The scattering parameter of the potential (1 + r²)e^(−r²) in four dimensions, ℓ = 0, bounded by its Born series

In the continuum in four dimensions, H = −∇² + g v(r) (ħ = 1, mass ½), with v(r) = (1 + r²)e^(−r²). At zero energy and ℓ = 0 the radial function R approaches 1 − a/r². How tightly do N Born terms confine a at g = −2.9 and g = 20, and what changes with ℓ = 1?

Bounds are rounded outwards (lower ones down, upper ones up), as is the limit on the eigenvalues x, but coefficients in formulas go to the nearest. Percentages, except shares of μ, come from the printed numbers.

In the Born series a = m₀g − m₁g² + m₂g³ − …, each order inserts v and the zero-energy Green function 1/(2 max(r, s)²) once more. Piecewise Taylor polynomials enclose these nested integrals in 0.3 s:

m₀ = ∫ r³ v dr/2 = 3/4 = 0.75
m₁ ≈ 0.2031250, m₂ ≈ 0.06157798, m₃ ≈ 0.01903168, m₄ ≈ 0.005906049, m₅ ≈ 0.001834497, m₆ ≈ 0.0005699415

These are moments of a positive measure μ on the eigenvalues x of the Birman–Schwinger kernel K = √v (−∇²)⁻¹ √v, and a = ∫ g dμ/(1 + gx). Here Tr K = 1/2 = 0.5 and Tr K² ≈ 0.10368, which exceeds each x², so 0 < x < 1/3.1. For g > −3.1, Jensen's inequality for dμ shows that 0.750000g/(1 + 0.270833g) is below a for repulsion and above it for attraction. For x dμ it gives a ≤ 0.750000g − 0.203125g²/(1 + 0.303153g). For (1 − 3.1x)dμ, whose mean is (m₁ − 3.1m₂)/(m₀ − 3.1m₁) ≈ 0.101679, it gives a ≥ 0.175691g/(1 + 0.101679g) + 0.574309g/(1 + 10g/31). With m₀m₂ − m₁² ≈ 0.0049237, m₀m₃ − m₁m₂ ≈ 0.0017657 and m₁m₃ − m₂² ≈ 0.000073962, the two-point Gauss rule sharpens the first formula to (0.750000g + 0.0658382g²)/(1 + 0.358618g + 0.0150216g²). Decimals are shown rounded, while these formulas, the Born sums and the bounds use unrounded ones. The tables use such rules for N moments, fixing nodes at the ends of the range as needed (Radau, Lobatto), and gaps are relative to a as found by direct integration.

At g = −2.9 the sector has no bound state, since 2.9 < 3.1:
N | Born sum | lower | upper | gap
1 | −2.175 | −33.8 | −2.1 | 167%
2 | −3.883 | −28.7 | −10.1 | 98%
3 | −5.385 | −26.6 | −16.3 | 54%
4 | −6.731 | −24.9 | −18.77 | 32%
5 | −7.943 | −20.7 | −18.953 | 9.2%
6 | −9.034 | −19.15 | −18.96702 | 0.96%
7 | −10.02 | −18.9735 | −18.967447 | 0.032%
Direct integration (uncertified) gives −18.967465, so the four-term sum misses by 65% and the Gauss rule by 1.0%.

At g = 20 the series diverges, its radius being below m₀/m₁ ≈ 3.692:
N | Born sum | lower | upper | gap
1 | 15.00 | 2.01 | 15.0 | 437%
2 | −66.25 | 2.33 | 4.10 | 59%
3 | 426.4 | 2.69 | 3.50 | 27%
4 | −2619 | 2.914 | 3.29 | 13%
5 | 16280 | 2.928 | 2.997 | 2.3%
6 | −101100 | 2.9731 | 2.992 | 0.64%
7 | 628400 | 2.9735 | 2.97599 | 0.084%
Direct integration (uncertified) gives 2.97552, so the upper bound has 84% of the slack at N = 4.

With ℓ = 1, R approaches r − a/r³:
m₀ = ∫ r⁵ v dr/4 = 1
m₁ ≈ 0.07421875, m₂ ≈ 0.007523148, m₃ ≈ 0.0008226639
Now Tr K = 1/4 = 0.25 and Tr K² ≈ 0.015625, so 0 < x < 1/7.9. For g > −7.9, 0.576442g/(1 + 0.0357430g) + 0.423558g/(1 + 10g/79) ≤ a ≤ 1.00000g − 0.0742188g²/(1 + 0.101365g). At g = −2.9 that is −3.806 ≤ a ≤ −3.7840, around the integrated −3.79395, a gap of 0.58% instead of 54%. The Gauss rule (1.00000g + 0.0569680g²)/(1 + 0.131187g + 0.00221337g²) gives a ≤ −3.79348. Numerically, the largest x is 1/8.817 instead of 1/3.219, and its share of μ 55% instead of 84%.